Ising model on the Shastry–Sutherland lattice, with J₁, J₂, J₄, J₅, J₇ and J₈

The infinite Shastry–Sutherland lattice has sites (1,−2), (−2,−1), (2,1), (−1,2), repeated with periods (6,0) and (0,6), with metric R² = x² + y². Each site has a spin σ = ±1, and H = Σ J σᵢσⱼ, counting each pair once, with couplings labelled by symmetry class.

class | R² | example | pairs per site
1 | 8 | (4,−1) to (2,1) | 1/2
2 | 10 | (2,1) to (−1,2) | 2
4 | 32 | (1,−2) to (5,2) | 1/2
5 | 34 | (1,−2) to (−4,1) | 2
7 | 58 | (−5,−2) to (2,1) | 2
8 | 68 | (4,−1) to (−4,1) | 1

Bound the ground-state energy per site, E₀, for (J₁, J₂, J₄, J₅, J₇, J₈) = (3, 1, 1, −3, 3, −2), (6, 4, −1, −2, 1, −1), (−8, −2, −1, 2, −1, 1) and (8, 2, 1, −2, 3, −1).

With spatial averages C = ⟨σᵢσⱼ⟩, the energy per site is E = (1/2)J₁C₁ + 2J₂C₂ + (1/2)J₄C₄ + 2J₅C₅ + 2J₇C₇ + J₈C₈. An inequality that holds in every state of a small cluster can be averaged over all the cluster's symmetry images. That makes it a linear constraint on these moments in any configuration, periodic or not. Below, a, b, c, … are the values on a cluster's sites, in order, and brackets give the classes of their pairs. Each step adds a constraint that the last optimum violates, and minimizes E again. The steps were picked from a wider search, with the final certificate known.

For (3, 1, 1, −3, 3, −2), E = (3/2)C₁ + 2C₂ + (1/2)C₄ − 6C₅ + 6C₇ − 2C₈. Term by term, E ≥ −18 at the moments (C₁, C₂, C₄, C₅, C₇, C₈) = (−1, −1, −1, 1, −1, 1).
On the triangle a (−1,−4), b (2,1), c (1,4) [bc in class 2; ab in 5; ac in 8], ⟨(b+c−a)²⟩ = 3 + 2C₂ − 2C₅ − 2C₈ ≥ 1, as the sum is odd, so L₁ = 1 + C₂ − C₅ − C₈ ≥ 0. It was −2 at the last optimum; now linear programming gives E ≥ −14 at (−1, −1, −1, 1, −1, −1).
On the triangle a (4,−1), b (−1,2), c (1,4) [bc in 1; ab, ac in 5], (b+c−a)² ≥ 1 gives L₂ = 1 + C₁ − 2C₅ ≥ 0. It was −2; now E ≥ −11 at (1, −1, −1, 1, −1, −1).
On (1,−2), (5,2), (−2,5) [ab in 4; ac, bc in 7], (a+b+c)² ≥ 1 gives L₃ = 1 + C₄ + 2C₇ ≥ 0. It was −2; now E ≥ −10 at (1, −1, 1, 1, −1, −1).
On (4,−1), (−4,1), (1,4) [ac, bc in 5; ab in 8], (a+b−c)² ≥ 1 gives L₄ = 1 − 2C₅ + C₈ ≥ 0. It was −2, but (1, 1, 1, 1, −1, 1) still reaches −10.
On (1,−2), (2,1), (−2,5) [ab in 2; bc in 4; ac in 7], (a−b+c)² ≥ 1 gives L₅ = 1 − C₂ − C₄ + C₇ ≥ 0. It was −2; now E ≥ −28/3 at (−1/3, −1, 1, 1/3, −1, −1/3).
On (2,1), (−1,2), (1,4) [bc in 1; ab, ac in 2], (a+b+c)² ≥ 1 gives L₆ = 1 + C₁ + 2C₂ ≥ 0. It was −4/3; now E ≥ −26/3 at (0, −1/2, 2/3, 1/2, −5/6, 0).
On a (1,4), b (4,−1), c (1,−2), d (8,1) [bc in 2; ab in 5; cd, da in 7], one of a = b, b ≠ c, c ≠ d, d ≠ a must fail. Their failure rates obey (1 − C₅)/2 + (1 + C₂)/2 + 2(1 + C₇)/2 ≥ 1, or L₇ = 2 + C₂ − C₅ + 2C₇ ≥ 0. It was −2/3; now E ≥ −8 at (−1/2, −1/4, 1/2, 1/4, −3/4, 1/2).
The certificate is E + 8 = 2L₁ + (3/2)L₂ + (3/2)L₃ + L₅ + L₇, in which no term is negative. From above, a search of periodic cells suggests σ = −1 only where x − y ≡ 1, 3, 5, 9, 11, 17, 25, 31, 33 mod 36 (24-site cell). Per cell 4 of 12, 24 of 48, 4 of 12, 8 of 48, 40 of 48 and 8 of 24 pairs are antiparallel, and the moments are (1/3, 0, 1/3, 2/3, −2/3, 1/3), so E₀ = −8.
Relative to the ordering energy (a uniformly random configuration’s energy minus this one’s), 8, the gap went 125%, 75%, 38%, 25%, 25%, 17%, 8.3%, 0, and dropping one constraint reopens it to 20% (L₁), 25% (L₂), 38% (L₃), 25% (L₅) or 8.3% (L₇). The simpler choice of σ = −1 only where x − y ≡ 1, 3 mod 8 (16-site cell) has moments (0, −1/2, 1, 1/2, −1/2, 0), so the certificate's nonzero term is L₃ = 1, and it lies (3/2)·1 = 3/2 above the lower bound.

For (6, 4, −1, −2, 1, −1), E = 3C₁ + 8C₂ − (1/2)C₄ − 4C₅ + 2C₇ − C₈. With L₁ to L₇, E ≥ −15/2 at (0, −1/2, 1, 1/2, −1/2, 0).
The certificate is E + 15/2 = (3/2)L₁ + (1/4)L₂ + (1/2)L₄ + (11/4)L₆ + L₇ + (1/2)(1 − C₄). Take σ = −1 only where x − y ≡ 1, 3 mod 8 (16-site cell). Per cell 4 of 8, 24 of 32, 0 of 8, 8 of 32, 24 of 32 and 8 of 16 pairs are antiparallel, which matches the optimum, so E₀ = −15/2.
Relative to the ordering energy, 15/2, dropping one constraint reopens the gap to 40% (L₁), 13% (L₄), 67% (L₆) or 13% (L₇). Dropping just L₂ costs nothing. For general couplings the multipliers are (2J₂ − J₁ − 2J₅ − 2J₇ − 2J₈)/4 on L₁, (3J₁ − 6J₂ − 2J₅ + 2J₇ − 2J₈)/8 on L₂, (2J₂ + 2J₈ − J₁ − 2J₅ − 2J₇)/4 on L₄, (J₁ + 6J₂ + 2J₅ − 2J₇ + 2J₈)/8 on L₆, J₇ on L₇ and −J₄/2 on (1 − C₄). Varying J₈ alone, the proof holds for −2 ≤ J₈ ≤ 0.

For (−8, −2, −1, 2, −1, 1), E = −4C₁ − 4C₂ − (1/2)C₄ + 4C₅ − 2C₇ + C₈. With L₁ to L₇, E ≥ −31/2 at (1, 1, 1, −1, 1, −1).
On (4,−1), (2,1), (−1,2) [ab in 1; bc in 2; ac in 5], (a−b+c)² ≥ 1 gives L₈ = 1 − C₁ − C₂ + C₅ ≥ 0. It was −2; now E ≥ −15/2 at (1, 0, 1, 0, 1, −1).
On the sites of L₅, (a+b−c)² ≥ 1 gives L₉ = 1 + C₂ − C₄ − C₇ ≥ 0. It was −1, but (0, 1, 1, 0, 1, −1) still reaches −15/2.
On the sites of L₁, (a−b+c)² ≥ 1 gives L₁₀ = 1 − C₂ − C₅ + C₈ ≥ 0. It was −1, but (−1, 1, 1, −1, 1, −1) still reaches −15/2.
On the sites of L₄, (a+b+c)² ≥ 1 gives L₁₁ = 1 + 2C₅ + C₈ ≥ 0. It was −2; now E ≥ −7 at (1, 0, 0, 0, 1, −1).
On the sites of L₃, (a+b−c)² ≥ 1 gives L₁₂ = 1 + C₄ − 2C₇ ≥ 0. It was −1; now E ≥ −41/6 at (−1/3, 1, 1, −1/3, 1, −1/3).
On the sites of L₆, (b+c−a)² ≥ 1 gives L₁₃ = 1 + C₁ − 2C₂ ≥ 0. It was −4/3; now E ≥ −67/10 at (1/5, 3/5, 11/15, −1/5, 13/15, −3/5).
On a (4,−1), b (2,1), c (−1,8), d (−4,1) [ab in 1; bc, cd in 7; da in 8], one of a = b, b = c, c = d, d ≠ a must fail. Their failure rates obey (1 − C₁)/2 + 2(1 − C₇)/2 + (1 + C₈)/2 ≥ 1, or L₁₄ = 2 − C₁ − 2C₇ + C₈ ≥ 0. It was −8/15; now E ≥ −63/10 at (1/5, 3/5, 1, −1/5, 3/5, −3/5).
On (1,−2), (8,1), (1,4) [ac in a further class 6, with R² = 36; ab, bc in 7], (a−b+c)² ≥ 1 gives 1 − 2C₇ + C₆ ≥ 0. On a (−1,−4), b (4,−1), c (−4,1), d (2,1), e (1,4) [bd in 1; de in 2; ab, ac, ad, be, ce in 5; cd in 6; ae, bc in 8], ⟨(a+b+c−d+e)²⟩ = 5 − 2C₁ − 2C₂ + 6C₅ + 4C₈ − 2C₆ ≥ 1, so 2 − C₁ − C₂ + 3C₅ + 2C₈ − C₆ ≥ 0. Adding these two cancels C₆ and leaves L₁₅ = 3 − C₁ − C₂ + 3C₅ − 2C₇ + 2C₈ ≥ 0. It was −4/5; now E ≥ −37/6 at (1/3, 2/3, 1, 0, 2/3, −1/3).
The certificate is E + 37/6 = (7/2)L₈ + (1/3)L₉ + (1/3)L₁₃ + (2/3)L₁₄ + (1/6)L₁₅ + (1/6)(1 − C₄). Take σ = −1 only where x − y ≡ 1, 3, 5, 7, 9, 13, 29, 33, 35 mod 36 (24-site cell). Per cell 4 of 12, 8 of 48, 0 of 12, 24 of 48, 8 of 48 and 16 of 24 pairs are antiparallel, which matches the optimum, so E₀ = −37/6.
Relative to the ordering energy, 37/6, the gap went 151%, 22%, 22%, 22%, 14%, 11%, 8.6%, 2.2%, 0, and dropping one constraint reopens it to 78% (L₈), 2.2% (L₉), 5.4% (L₁₃), 3.8% (L₁₄) or 2.2% (L₁₅). As C₇ = 2/3 − (1/4)L₈ − (5/6)L₉ − (1/3)L₁₃ − (1/6)L₁₄ + (1/12)L₁₅ + (5/6)(1 − C₄), any configuration within ε of E₀ has 2/3 − (5/2)ε ≤ C₇ ≤ 2/3 + 5ε.

For (8, 2, 1, −2, 3, −1), E = 4C₁ + 4C₂ + (1/2)C₄ − 4C₅ + 6C₇ − C₈. With L₁ to L₁₅, E ≥ −53/6 at (−1, 0, 1/3, 0, −2/3, 1).
On a (−4,1), b (4,−1), c (2,1), d (−1,8) [bc in 1; cd, da in 7; ab in 8], one of a = b, b ≠ c, c ≠ d, d ≠ a must fail. Their failure rates obey (1 − C₈)/2 + (1 + C₁)/2 + 2(1 + C₇)/2 ≥ 1, or L₁₆ = 2 + C₁ + 2C₇ − C₈ ≥ 0. It was −4/3; now E ≥ −33/4 at (−1/2, −1/4, 1/2, 1/4, −3/4, 0).
On a (1,−2), b (−2,−1), c (4,−1), d (−4,1), e (2,1), f (5,2), g (−2,5), add these lines, whose means follow the arrows:
  bd + ce → 2C₁
  ac + ae + ef − ab → 2C₂
  −ad → −C₅
  3bf + 2fg → 5C₇
  −cd → −C₈
  2bg − (bc + de) → 0, in class 6
Over 2⁷ states the least sum is −5, so L₁₇ = 5 + 2C₁ + 2C₂ − C₅ + 5C₇ − C₈ ≥ 0. It was −1/2; now E ≥ −63/8 at (−1/4, −3/8, 1/4, 3/8, −5/8, 1/4).
On the sites of L₁₇, add:
  bd + ce → 2C₁
  ac + ae + cf + ef → 4C₂
  af → C₄
  −ad → −C₅
  2bf + fg → 3C₇
  −cd → −C₈
  bg − de → 0, in class 6
Over 2⁷ states the least sum is −4, so L₁₈ = 4 + 2C₁ + 4C₂ + C₄ − C₅ + 3C₇ − C₈ ≥ 0. It was −1/4; now E ≥ −47/6 at (−1/3, −1/3, 1/3, 1/3, −2/3, 0).
The certificate is E + 47/6 = (4/3)L₂ + (1/3)L₃ + (2/3)L₆ + (1/3)L₇ + (5/6)L₁₇ + (1/6)L₁₈. Take σ = −1 only at (4,−13), (5,−10), (1,−8), (4,−7), (5,−4), (1,−2), (−10,1), (−4,1), (2,1), (5,2), (1,4), (−8,5), with periods (6,6), (18,−18) (24-site cell). Per cell 8 of 12, 32 of 48, 4 of 12, 16 of 48, 40 of 48 and 12 of 24 pairs are antiparallel, which matches the optimum, so E₀ = −47/6.
Relative to the ordering energy, 47/6, the gap went 13%, 5.3%, 0.53%, 0, and dropping one constraint reopens it to 15% (L₂), 3.4% (L₃), 4.9% (L₆), 1.2% (L₇), 5.3% (L₁₇) or 0.53% (L₁₈). For general couplings the multipliers are (2J₁ − 4J₂ + J₄ − 8J₅ − 2J₇ + 3J₈)/12 on L₂, (J₁ − 2J₂ + 2J₄ + 2J₅ + 2J₇ + 6J₈)/6 on L₃, (4J₁ + 4J₂ − J₄ + 8J₅ + 2J₇ + 21J₈)/12 on L₆, (4J₂ + 2J₇ + 3J₈ − 2J₁ − J₄ − 4J₅)/6 on L₇, (J₁ − 2J₂ − J₄ + 2J₅ + 2J₇)/6 on L₁₇ and (2J₂ + J₄ − J₁ − 2J₅ − 2J₇ − 6J₈)/6 on L₁₈. Varying J₇ alone, the proof holds for 2 ≤ J₇ ≤ 7/2. Above 7/2 the structure is beaten by σ = −1 only where y ≡ 1, 2, 7, 11, 16, 17, 20, 22 mod 24 (16-site cell), with moments (−1/2, −1/4, 1/2, 1/4, −3/4, −1/2).

The searches whose results were kept took 0.9 s.